A two-dimensional donor in a lens-shaped cavity and an electric field

Hard parabolas keep an electron to r + z < 3 and r − z < 6, with H = −½∇² − 1/r + 0.05z, in effective atomic units. Enclose E, the lowest level that is odd in y, in the continuum (y, z) plane.

Bounds are rounded outwards (lower ones down, upper ones up), as are the least and greatest ratios before they are added. Gaps come from the printed numbers.

The cavity runs from z = −3 to 1.5, so the free atom gives E ≥ −2/9 − 0.15.

With ξ = r + z, η = r − z and ψ = y f(ξ)g(η), r(H − ε)ψ/ψ = α(ξ) + β(η) − 1, where
  αf = −ξf″ − 1.5f′ + (0.0125ξ² − ½εξ)f,
  βg = −ηg″ − 1.5g′ + (−0.0125η² − ½εη)g.
For positive f and g that vanish at the wall, min α + min β ≥ 1 proves E ≥ ε, and max α + max β ≤ 1 proves E ≤ ε, since (H − ε)ψ/ψ then has one sign (Barta). Put ξ = 3t in f and η = 6t in g, with derivatives in t from now on. When a quotient's numerator and denominator are expanded in t^j(1 − t)^(n − j), it is a weighted mean of the ratios of their coefficients.

At ε = 0.12:
  αf = −(1/3)t f″ − 0.5f′ − (0.18t − 0.1125t²)f, and a finite α needs f″(1) = −(3/2)f′(1),
  f = (1 − t)(15 − 8t + t²) = 15 − 23t + 9t² − t³,
  α = (11.5 − 6.2t + 3.1275t² − 1.08t³ + 0.1125t⁴)/(15 − 8t + t²),
  with ratios 11.5/15 ≈ 0.7667, 39.8/52 ≈ 0.7654, 53.5275/67 ≈ 0.7989, 32.575/38 ≈ 0.8572, 7.46/8 ≈ 0.9325.
  12βg = −2t g″ − 3g′ − (4.32t + 5.4t²)g, and a finite β needs g″(1) = −(3/2)g′(1),
  g = (1 − t)(21 − t² − 6t³ + 2t⁴) = 21 − 21t − t² − 5t³ + 8t⁴ − 2t⁵,
  β = (63 − 17.72t + 64.6t² − 105.68t³ + 31.32t⁴ + 23.76t⁵ − 10.8t⁶)/[12(21 − t² − 6t³ + 2t⁴)],
  with ratios 63/252 ≈ 0.2500, 360.28/1512 ≈ 0.2383, 921/3768 ≈ 0.2444, 1235.52/4920 ≈ 0.2511, 869.68/3516 ≈ 0.2473, 317.16/1296 ≈ 0.2447, 48.48/192 ≈ 0.2525.
Since 0.765 + 0.238 > 1, E ≥ 0.12.

At ε = 0.16:
  αf = −(1/3)t f″ − 0.5f′ − (0.24t − 0.1125t²)f,
  f = (1 − t)(54 − 31t + 5t²) = 54 − 85t + 36t² − 5t³,
  α = (42.5 − 30.46t + 13.515t² − 4.6875t³ + 0.5625t⁴)/(54 − 31t + 5t²),
  with ratios 42.5/54 ≈ 0.78704, 139.54/185 ≈ 0.75427, 177.135/236 ≈ 0.75057, 100.9625/133 ≈ 0.75912, 21.43/28 ≈ 0.76536.
  12βg = −2t g″ − 3g′ − (5.76t + 5.4t²)g,
  g = (1 − t)(29 + 6t − 7t² − 5t³ + t⁵) = 29 − 23t − 13t² + 2t³ + 5t⁴ + t⁵ − t⁶,
  β = (69 + 31.96t − 34.16t² − 15.08t³ − 11.4t⁴ + 27t⁵ − 5.76t⁶ − 5.4t⁷)/[12(29 + 6t − 7t² − 5t³ + t⁵)],
  with ratios 69/348 ≈ 0.19828, 514.96/2508 ≈ 0.20533, 1606.6/7656 ≈ 0.20985, 2708.52/12780 ≈ 0.21193, 2640.88/12540 ≈ 0.21060, 1489.12/7200 ≈ 0.20682, 457.68/2232 ≈ 0.20505, 56.16/288 ≈ 0.19500.
Since 0.7871 + 0.2120 < 1, E ≤ 0.16.

Polynomials fitted to flatten α and β do better, and are checked exactly. Numerical solutions guide the fits and each ε. The ranges are taken at ε ≈ E, and gaps are relative to the rise 0.364 above the free level. Degree 2 gave no enclosure.
degree | range of α | range of β | lower | upper | relative gap | seconds
3 | 0.021 | 0.035 | 0.122 | 0.175 | 0.15 | 0.2
4 | 0.0076 | 0.037 | 0.124 | 0.161 | 0.10 | 0.2
6 | 1.1e-5 | 2.6e-4 | 0.14132 | 0.14153 | 5.8e-4 | 0.1
8 | 5.3e-8 | 2.9e-6 | 0.1414209 | 0.1414232 | 6.3e-6 | 0.1
11 | 3.6e-12 | 6.6e-10 | 0.14142203556 | 0.14142203606 | 1.4e-9 | 0.2
α and β approach the separation constants 0.7751 and 0.2249 (uncertified).

Varying the coefficient of z:
coefficient of z | lower | upper
−0.05 | 0.21001 | 0.21002
0 | 0.17688 | 0.17689
0.05 | 0.14142 | 0.14143
0.1 | 0.10359 | 0.10360
E is concave in that coefficient, so at 0.05 the chords give −0.757 ≤ ⟨z⟩ ≤ −0.709.